Do 6fδ and 6hγ cross in ClLi¹⁹⁺?

An electron in ℝ³ has H = −½Δ − 17/r_A − 3/r_B in atomic units, with A and B fixed R apart. In ξ = (r_A+r_B)/R and η = (r_B−r_A)/R, the level 6fδ has axial angular momentum m = 2, 2 nodes in ξ and one node in η, and 6hγ has m = 4, no node in ξ and one node in η (the names are those of the united atom). Are their energies E(R) ever equal?

Bounds are rounded outwards (lower ones down, upper ones up). The column "apart by at least" and the percentage come from the printed bounds.

6fδ starts from charge 20's 6f as −50/9. 5dδ and 6fδ never cross, so at large R they end at −289/50 (n = 5 on A) and −289/72 (n = 6 on A), 6fδ with parabolic numbers n₁ = 2, n₂ = 1. There it is about −289/72 − 3/R + 27/(17R²).
6hγ starts from charge 20's 6h as −50/9 + 0.08806R². 5gγ and 6hγ never cross, so at large R they end at −289/50 (n = 5 on A) and −289/72 (n = 6 on A), 6hγ with parabolic numbers n₁ = 0, n₂ = 1. There it is about −289/72 − 3/R − 27/(17R²).
These series put 6fδ lower at small R and 6hγ lower at large R.

With E = −2p²/R², 2r_Ar_B(H−E) is the sum of X = −∂(ξ²−1)∂ + m²/(ξ²−1) + p²(ξ²−1) − 20Rξ on ξ > 1 and Y = −∂(1−η²)∂ + m²/(1−η²) + p²(1−η²) − 14Rη on |η| < 1. 6fδ pairs X's third eigenvalue α with Y's second β, and 6hγ the lowest with the second. As α + β grows with p and vanishes at the level, a level is above a trial energy exactly when its α + β > 0 there. On Laguerre and Legendre series, X and Y are diagonal plus a sum of squares. Dropping the squares beyond a cut gives exact floors under α and β, and zeroing the coefficients beyond it gives ceilings.
At R = 0.3 and p = 0.49968, 6fδ has α ≤ −12.163 and β ≤ 12.161, so α + β ≤ −0.002; 6hγ has α ≥ −30.142 and β ≥ 30.146, so α + β ≥ 0.004. So 6fδ < −2(0.49968/0.3)² < 6hγ.
At R = 0.4 and p = 0.6657, 6fδ has α ≥ −12.274 and β ≥ 12.278, so α + β ≥ 0.004; 6hγ has α ≤ −30.271 and β ≤ 30.261, so α + β ≤ −0.01. So 6hγ < −2(0.6657/0.4)² < 6fδ.
Hence they cross between 0.3 and 0.4. At 0.4, cuts at N Laguerre and L Legendre terms give:
N | L | 6hγ | 6fδ | apart by at least | time
5 | 3 | [−5.64, −5.53] | [−7.26, −5.52] | overlap | 10 ms
6 | 3 | [−5.64, −5.53] | [−6.69, −5.52] | overlap | 10 ms
7 | 3 | [−5.64, −5.53] | [−6.23, −5.52] | overlap | 10 ms
8 | 3 | [−5.64, −5.53] | [−5.84, −5.52] | overlap | 10 ms
10 | 5 | [−5.54126, −5.54124] | [−5.53838, −5.53822] | 0.00286 | 10 ms
10 | 7 | [−5.54125, −5.54124] | [−5.53823, −5.53822] | 0.00301 | 10 ms

Bisecting [0.3, 0.4], with cuts that enclose each level to 1/30 of their difference before rounding:
R | 6fδ | 6hγ | lower | N, L (each the larger of the two levels')
0.35 | [−5.544585, −5.544583] | [−5.544634, −5.544633] | 6hγ | 10, 6
0.32 | [−5.5476, −5.5475] | [−5.5465, −5.5464] | 6fδ | 11, 6
0.34 | [−5.54565, −5.54564] | [−5.54527, −5.54525] | 6fδ | 10, 6
0.345 | [−5.54513, −5.54512] | [−5.54495, −5.54494] | 6fδ | 10, 6
0.348 | [−5.544802, −5.544800] | [−5.544760, −5.544759] | 6fδ | 10, 6
0.349 | [−5.5446925, −5.5446924] | [−5.5446970, −5.5446968] | 6hγ | 10, 7
A crossing lies in [0.348, 0.349], a range of 0.29%. The product RE falls as R grows, by the virial theorem, so the energy there is between 0.349×(−5.5447)/0.348 ≥ −5.561 and 0.348×(−5.5448)/0.349 ≤ −5.528, using long cuts for 6fδ's floor at 0.349 and its ceiling at 0.348.

There, uncertified, 6fδ has kinetic energy 5.507, ⟨ξ⟩ = 6.32 and ⟨η⟩ = 0.01 in its eigenfunctions of X and Y, and 6hγ has 5.523, 9.56 and 0.03, so the slopes differ by 0.016/0.348 ≈ 0.046.

Since RE falls, on a stretch [x, y] the difference 6fδ − 6hγ is at least (y × 6fδ's floor at y − x × 6hγ's ceiling at x)/y:
on [0.7919, 0.8], (0.7919×5.497 − 0.8×5.429)/0.8 ≥ 0.0123;
on [0.7841, 0.7919], (0.7841×5.499 − 0.7919×5.432)/0.7919 ≥ 0.0128;
on [0.7766, 0.7841], (0.7766×5.5 − 0.7841×5.434)/0.7841 ≥ 0.0133;
on [0.7693, 0.7766], (0.7693×5.501 − 0.7766×5.437)/0.7766 ≥ 0.0122;
on [0.7623, 0.7693], (0.7623×5.502 − 0.7693×5.44)/0.7693 ≥ 0.0119;
on [0.7555, 0.7623], (0.7555×5.503 − 0.7623×5.442)/0.7623 ≥ 0.0119;
on [0.7489, 0.7555], (0.7489×5.504 − 0.7555×5.445)/0.7555 ≥ 0.0109;
on [0.4, 0.40005], (0.4×5.5412 − 0.40005×5.5383)/0.40005 ≥ 0.00220.
With 354 more such stretches, not shown, that excludes a crossing from 0.4 to 0.8.